SU(2) electrons at fillings 2/5, 3/5 and 5/3 of the n = 2 Landau level, in an inversion layer

Electrons with two degenerate flavours on the infinite plane are confined to the n = 2 Landau level, with ν particles per flux quantum. Lengths are in magnetic lengths ℓ, and energies in e²/ℓ. The Coulomb law is averaged over a frozen Fang–Howard profile of density ∝ z² exp(−z/0.2). The pair potential v(r) has the transform v̂(k) = (2π/k)(8 + 1.8k + 0.12k²)/(8(1 + 0.2k)³). The level's form factor is F = 1 − x + (1/8)x², with x = k². We bound ε, the least interaction energy per particle less the uniform mean field, over all flavour states, in this projected model.

Bounds are rounded outwards: lower ones and their terms down, and upper ones (the trial states' energies) up. Gaps and percentages come from the printed numbers.

The guiding centres Rⱼ have a structure factor s = ⟨|Σⱼ exp(ik·Rⱼ)|²⟩/N ≥ 0, averaged over angles and without the mean density's peak. Write x = k² and [f] = ∫s f exp(−x/2) dx. A particle has on average aₘ = 2ν − 2(−1)ᵐ + [Lₘ] ≥ 0 partners of relative angular momentum m, with Laguerre's Lₘ(x). Swapping a pair's flavours gives −(−1)ᵐ, so the SU(2) generators' structure factor, also nonnegative, has moments [Lₘ]′ = 3 − (3/2)aₘ for even m and −3 + (1/2)aₘ for odd m. Pairs of holes can't be negative in number either, so aₘ ≥ 12 − 12/ν for odd m and 4 − 4/ν for even m. With U = (1 − x + (1/8)x²)² v̂/(4π), ε = ε₀ + [U]/2, where ε₀ = −½∫U exp(−x/2) dx = −0.29872, rounded down. Since s ≥ 0, any W ≤ U has [W] ≤ [U], and any Y ≥ 0 has [Y] ≥ 0. A certificate is a W whose moment the constraints bound from below. Interval arithmetic proves each inequality for all x > 0.

ν = 2/5.
W = 0.02795L₀ + 0.0165L₂ + 0.0041L₃ + 0.0231L₄ + 0.0046L₅ = 0.07625 − 0.1607x + 0.2134x²/2 − 0.1425x³/6 + 0.0461x⁴/24 − 0.0046x⁵/120 ≤ U
Y = 0.0001L₀ ≥ 0

x | 0.5 | 1.2 | 2.4 | 4 | 7 | 9.6 | 15.4
U | 0.1566 | 0.0001 | 0.0919 | 0.1376 | 0.0014 | 0.5962 | 11.01
W | 0.0197 | −0.0001 | 0.0375 | 0.0731 | 0.0011 | 0.5435 | 11.00
Y | 0.0001 | 0.0001 | 0.0001 | 0.0001 | 0.0001 | 0.0001 | 0.0001

So [W] − [Y]′ = 0.1174 − 0.1525ν + 0.0281a₀ + 0.0165a₂ + 0.0041a₃ + 0.0231a₄ + 0.0046a₅, and ε ≥ −0.29872 + 0.02820 = −0.27052.

ν = 3/5.
W = 0.02055L₀ + 0.0131L₂ + 0.0198L₄ + 0.0031L₅ = 0.05655 − 0.1209x + 0.1629x²/2 − 0.1102x³/6 + 0.0353x⁴/24 − 0.0031x⁵/120 ≤ U
Y = 0.0001L₀ ≥ 0

x | 0.5 | 1.2 | 2.4 | 4 | 7.4 | 9.6 | 18.5
U | 0.1566 | 0.0001 | 0.0919 | 0.1376 | 0.0170 | 0.5962 | 25.91
W | 0.0143 | 6×10⁻⁶ | 0.0284 | 0.0508 | 0.0168 | 0.5388 | 25.71
Y | 0.0001 | 0.0001 | 0.0001 | 0.0001 | 0.0001 | 0.0001 | 0.0001

So [W] − [Y]′ = 0.1004 − 0.1131ν + 0.0207a₀ + 0.0131a₂ + 0.0198a₄ + 0.0031a₅, and ε ≥ −0.29872 + 0.01627 = −0.28245.

ν = 5/3.
W = 0.03645L₀ + 0.0196L₂ + 0.0093L₃ + 0.0268L₄ + 0.0064L₅ = 0.09855 − 0.2063x + 0.2723x²/2 − 0.1805x³/6 + 0.0588x⁴/24 − 0.0064x⁵/120 ≤ U
Y = 0.0001L₀ ≥ 0

x | 0.5 | 1.2 | 2.4 | 4 | 6.2 | 9.6 | 14.3
U | 0.1566 | 0.0001 | 0.0919 | 0.1376 | 0.0154 | 0.5962 | 7.578
W | 0.0258 | 0.00001 | 0.0488 | 0.0990 | 0.0150 | 0.5102 | 7.578
Y | 0.0001 | 0.0001 | 0.0001 | 0.0001 | 0.0001 | 0.0001 | 0.0001

So [W] − [Y]′ = 0.01366 + 0.0366(a₀ − 8/5) + 0.0196(a₂ − 8/5) + 0.0093(a₃ − 24/5) + 0.0268(a₄ − 8/5) + 0.0064(a₅ − 24/5), and ε ≥ −0.29872 + 0.00683 = −0.29189.

Upper bounds come from Hartree–Fock states with full flavours and one partly filled. Uniform occupation f of a flavour gives its particles fε₀.

State | ν = 2/5 | ν = 3/5 | ν = 5/3
uniform occupation | −0.1194 | −0.1792 | −0.2588
stripes | −0.2386 (period 6.2) | −0.2586 (period 6.2) | −0.2847 (period 6.2)
triangular Wigner crystal | −0.2244 | −0.2492 (of holes) | −0.2828 (of holes)
triangular crystal of 2-particle bubbles | −0.2400 | −0.2595 (of holes) | −0.2866 (of holes)
triangular crystal of 3-particle bubbles | −0.2430 | −0.2616 (of holes) | −0.2854 (of holes)
triangular crystal of 4-particle bubbles | −0.2326 | −0.2546 (of holes) | −0.2811 (of holes)

Optimized lower bounds follow, first from the pair constraints up to a given m, and last with one group of them left out.

Constraints | ν = 2/5 | ν = 3/5 | ν = 5/3 | Time
s ≥ 0 alone | −0.2988 | −0.2988 | −0.2988 | –
m ≤ 1 | −0.2988 | −0.2988 | −0.2988 | 0.1 s
m ≤ 3 | −0.2988 | −0.2988 | −0.2988 | 0.2 s
m ≤ 5 | −0.2703 | −0.2822 | −0.2919 | 0.1 s
m ≤ 7 | −0.2700 | −0.2822 | −0.2915 | 0.2 s
m ≤ 11 | −0.2698 | −0.2821 | −0.2915 | 0.2 s
m ≤ 15 | −0.2698 | −0.2821 | −0.2915 | 0.3 s
m ≤ 19 | −0.2698 | −0.2821 | −0.2915 | 0.5 s
m ≤ 19 without aₘ ≥ 0 | −0.2988 | −0.2988 | −0.2915 | –
m ≤ 19 without the flavour channel | −0.2698 | −0.2821 | −0.2915 | –
m ≤ 19 without hole pairs | – | – | −0.2988 | –

With gaps relative to the best trial energy:
At ν = 2/5, −0.2698 ≤ ε ≤ −0.2430 (11%); at maximal polarization, the pair constraints of the one partly filled flavour give ε ≥ −0.2696.
At ν = 3/5, −0.2821 ≤ ε ≤ −0.2616 (7.8%); at maximal polarization, the pair constraints of the one partly filled flavour give ε ≥ −0.2794.
At ν = 5/3, −0.2915 ≤ ε ≤ −0.2866 (1.7%); at maximal polarization, the pair constraints of the one partly filled flavour give ε ≥ −0.2914.

The first amplitudes at the relaxations' optima are uncertified, and 0 means under 0.0005.

m | 0 | 1 | 2 | 3 | 4 | 5 | 6 | 7
pseudopotential Vₘ | 0.449 | 0.349 | 0.339 | 0.302 | 0.296 | 0.251 | 0.222 | 0.202
ν = 2/5: aₘ with pair constraints | 0 | 1.74 | 0 | 0 | 0 | 0 | 0 | 3.49
in the best trial state | 0 | 1.54 | 0 | 0.87 | 0 | 1.00 | 0 | 1.50
ν = 3/5: aₘ with pair constraints | 0 | 2.52 | 0 | 1.40 | 0 | 0 | 2.66 | 3.02
in the best trial state | 0 | 2.36 | 0 | 1.91 | 0 | 2.00 | 0 | 2.33
ν = 5/3: aₘ with pair constraints | 1.60 | 5.05 | 1.60 | 4.80 | 1.60 | 4.80 | 1.60 | 4.80